Solvable potentials from below for a quadratic-plus-quartic potential in four dimensions

(a) A particle in four dimensions has H = −∇² + V with V = 2r⁴ − 9r² (ħ²/2m = 1). E₀ < E₁ < … are its levels among radial states. Bound the first levels from below, each by its own solvable potential, and enclose the spacing E₁ − E₀.
(b) As in (a), with V = 4r⁴ − 9r².
(c) As in (a), with V = 9r⁴ − 9r².

Bounds are rounded outwards (lower ones down, upper ones up). Percentages and bounds on E₁ − E₀ come from the rounded numbers as printed.

(a) Here ∇²ψ = ψ″ + 3ψ′/r, with weight r³.

By the min–max principle, V ≥ V₀ + C everywhere puts each level at least C above the matching level of V₀. The best V₀ can differ for each n.

Level n = 0. The harmonic potential V₀ = r² has levels eₙ = 4n + 4. Since
  V − V₀ + 25/2 = 2r⁴ − 10r² + 25/2 = 2(r² − 5/2)² ≥ 0
min–max gives E₀ ≥ 4 − 25/2 = −17/2.

Level n = 1. With the same comparison to V₀ = r², min–max gives E₁ ≥ 8 − 25/2 = −9/2.

Level n = 2. The harmonic potential V₀ = 4r² has levels eₙ = 2(4n + 4). Since
  V − V₀ + 169/8 = 2r⁴ − 13r² + 169/8 = 2(r² − 13/4)² ≥ 0
min–max gives E₂ ≥ 24 − 169/8 = 23/8.

Upper bounds. The eigenvalues of H on any two-dimensional subspace, its Ritz values, lie above E₀ and E₁ in turn. Take φ = r e^(−r²) and the orthogonal χ = (r² − 3/2)φ. Matrix elements are taken as (g, Hh) = ∫(g′h′ + Vgh). Averaging over the normalized φ², ⟨rⁿ⁺²⟩/⟨rⁿ⟩ = (n + 6)/4, so ⟨1/r²⟩ = 1, ⟨r²⟩ = 3/2, ⟨r⁴⟩ = 3, ⟨r⁶⟩ = 15/2 and ⟨r⁸⟩ = 45/2. Then
  (φ, Hφ) = ⟨2r⁴ − 5r² − 4 + 1/r²⟩ = 6 − 15/2 − 4 + 1 = −9/2
  (φ, Hχ) = ⟨2r⁶ − 8r⁴ − r²/2 + 9 − 3/(2r²)⟩ = 15 − 24 − 3/4 + 9 − 3/2 = −9/4
  (χ, Hχ) = ⟨2r⁸ − 11r⁶ + 15r⁴/2 + 87r²/4 − 18 + 9/(4r²)⟩ = 45 − 165/2 + 45/2 + 261/8 − 18 + 9/4 = 15/8
  ‖χ‖² = ⟨r⁴ − 3r² + 9/4⟩ = 3 − 9/2 + 9/4 = 3/4
The Ritz values solve (E + 9/2)(E − 5/2) = 27/4, so E₀ ≤ −1 − √((7/2)² + 27/4) = −1 − √19 < −5.3 and E₁ ≤ −1 + √((7/2)² + 27/4) = √19 − 1 < 3.4.

So −8.5 ≤ E₀ ≤ −5.3 and −4.5 ≤ E₁ ≤ 3.4, which gives 0.8 ≤ E₁ − E₀ ≤ 11.9. Numerically (not certified) the levels are −5.57, 2.69 and 11.87, so the lower bounds −8.5, −4.5 and 2.8 miss by 35%, 87% and 110% of the first spacing.

(b) Level n = 0. The harmonic potential V₀ = 9r²/4 has levels eₙ = (3/2)(4n + 4). Since
  V − V₀ + 8 = 4r⁴ − 45r²/4 + 8 = 4(r² − 45/32)² + 23/256 ≥ 0
min–max gives E₀ ≥ 6 − 8 = −2.

Level n = 1. The harmonic potential V₀ = 4r² has levels eₙ = 2(4n + 4). Since
  V − V₀ + 53/5 = 4r⁴ − 13r² + 53/5 = 4(r² − 13/8)² + 3/80 ≥ 0
min–max gives E₁ ≥ 16 − 53/5 = 27/5.

Level n = 2. The harmonic potential V₀ = 9r² has levels eₙ = 3(4n + 4). Since
  V − V₀ + 81/4 = 4r⁴ − 18r² + 81/4 = 4(r² − 9/4)² ≥ 0
min–max gives E₂ ≥ 36 − 81/4 = 63/4.

Upper bounds. Take φ = √r·e^(−3r²/2) and the orthogonal χ = (r² − 5/6)φ. Averaging over the normalized φ², ⟨rⁿ⁺²⟩/⟨rⁿ⟩ = (n + 5)/6, so ⟨1/r²⟩ = 2, ⟨r²⟩ = 5/6, ⟨r⁴⟩ = 35/36, ⟨r⁶⟩ = 35/24 and ⟨r⁸⟩ = 385/144. Then
  (φ, Hφ) = ⟨4r⁴ − 3 + 1/(4r²)⟩ = 35/9 − 3 + 1/2 = 25/18
  (φ, Hχ) = ⟨4r⁶ − 10r⁴/3 − 9r² + 15/4 − 5/(24r²)⟩ = 35/6 − 175/54 − 15/2 + 15/4 − 5/12 = −85/54
  (χ, Hχ) = ⟨4r⁸ − 20r⁶/3 − 110r⁴/9 + 85r²/4 − 25/6 + 25/(144r²)⟩ = 385/36 − 175/18 − 1925/162 + 425/24 − 25/6 + 25/72 = 965/324
  ‖χ‖² = ⟨r⁴ − 5r²/3 + 25/36⟩ = 35/36 − 25/18 + 25/36 = 5/18
The Ritz values solve (E − 25/18)(E − 193/18) = 1445/162, so E₀ ≤ 109/18 − √((14/3)² + 1445/162) < 0.6 and E₁ ≤ 109/18 + √((14/3)² + 1445/162) < 11.6.

So −2.0 ≤ E₀ ≤ 0.6 and 5.4 ≤ E₁ ≤ 11.6, which gives 4.8 ≤ E₁ − E₀ ≤ 13.6. Numerically (not certified) the levels are 0.42, 11.06 and 24.01, so the lower bounds −2.0, 5.4 and 15.7 miss by 23%, 53% and 78% of the first spacing.

(c) Level n = 0. The harmonic potential V₀ = 4r² has levels eₙ = 2(4n + 4). Since
  V − V₀ + 169/36 = 9r⁴ − 13r² + 169/36 = 9(r² − 13/18)² ≥ 0
min–max gives E₀ ≥ 8 − 169/36 = 119/36.

Level n = 1. The harmonic potential V₀ = 9r² has levels eₙ = 3(4n + 4). Since
  V − V₀ + 9 = 9r⁴ − 18r² + 9 = 9(r² − 1)² ≥ 0
min–max gives E₁ ≥ 24 − 9 = 15.

Level n = 2. The harmonic potential V₀ = 16r² has levels eₙ = 4(4n + 4). Since
  V − V₀ + 139/8 = 9r⁴ − 25r² + 139/8 = 9(r² − 25/18)² + 1/72 ≥ 0
min–max gives E₂ ≥ 48 − 139/8 = 245/8.

Upper bounds. Take φ = √r·e^(−9r²/4) and the orthogonal χ = (r² − 5/9)φ. Averaging over the normalized φ², ⟨rⁿ⁺²⟩/⟨rⁿ⟩ = (n + 5)/9, so ⟨1/r²⟩ = 3, ⟨r²⟩ = 5/9, ⟨r⁴⟩ = 35/81, ⟨r⁶⟩ = 35/81 and ⟨r⁸⟩ = 385/729. Then
  (φ, Hφ) = ⟨9r⁴ + 45r²/4 − 9/2 + 1/(4r²)⟩ = 35/9 + 25/4 − 9/2 + 3/4 = 115/18
  (φ, Hχ) = ⟨9r⁶ + 25r⁴/4 − 79r²/4 + 15/4 − 5/(36r²)⟩ = 35/9 + 875/324 − 395/36 + 15/4 − 5/12 = −85/81
  (χ, Hχ) = ⟨9r⁸ + 5r⁶/4 − 290r⁴/9 + 445r²/18 − 25/9 + 25/(324r²)⟩ = 385/81 + 175/324 − 10150/729 + 2225/162 − 25/9 + 25/108 = 1865/729
  ‖χ‖² = ⟨r⁴ − 10r²/9 + 25/81⟩ = 35/81 − 50/81 + 25/81 = 10/81
The Ritz values solve (E − 115/18)(E − 373/18) = 1445/162, so E₀ ≤ 122/9 − √((43/6)² + 1445/162) < 5.8 and E₁ ≤ 122/9 + √((43/6)² + 1445/162) < 21.4.

So 3.3 ≤ E₀ ≤ 5.8 and 15.0 ≤ E₁ ≤ 21.4, which gives 9.2 ≤ E₁ − E₀ ≤ 18.1. Numerically (not certified) the levels are 5.67, 20.81 and 39.31, so the lower bounds 3.3, 15.0 and 30.6 miss by 16%, 38% and 58% of the first spacing.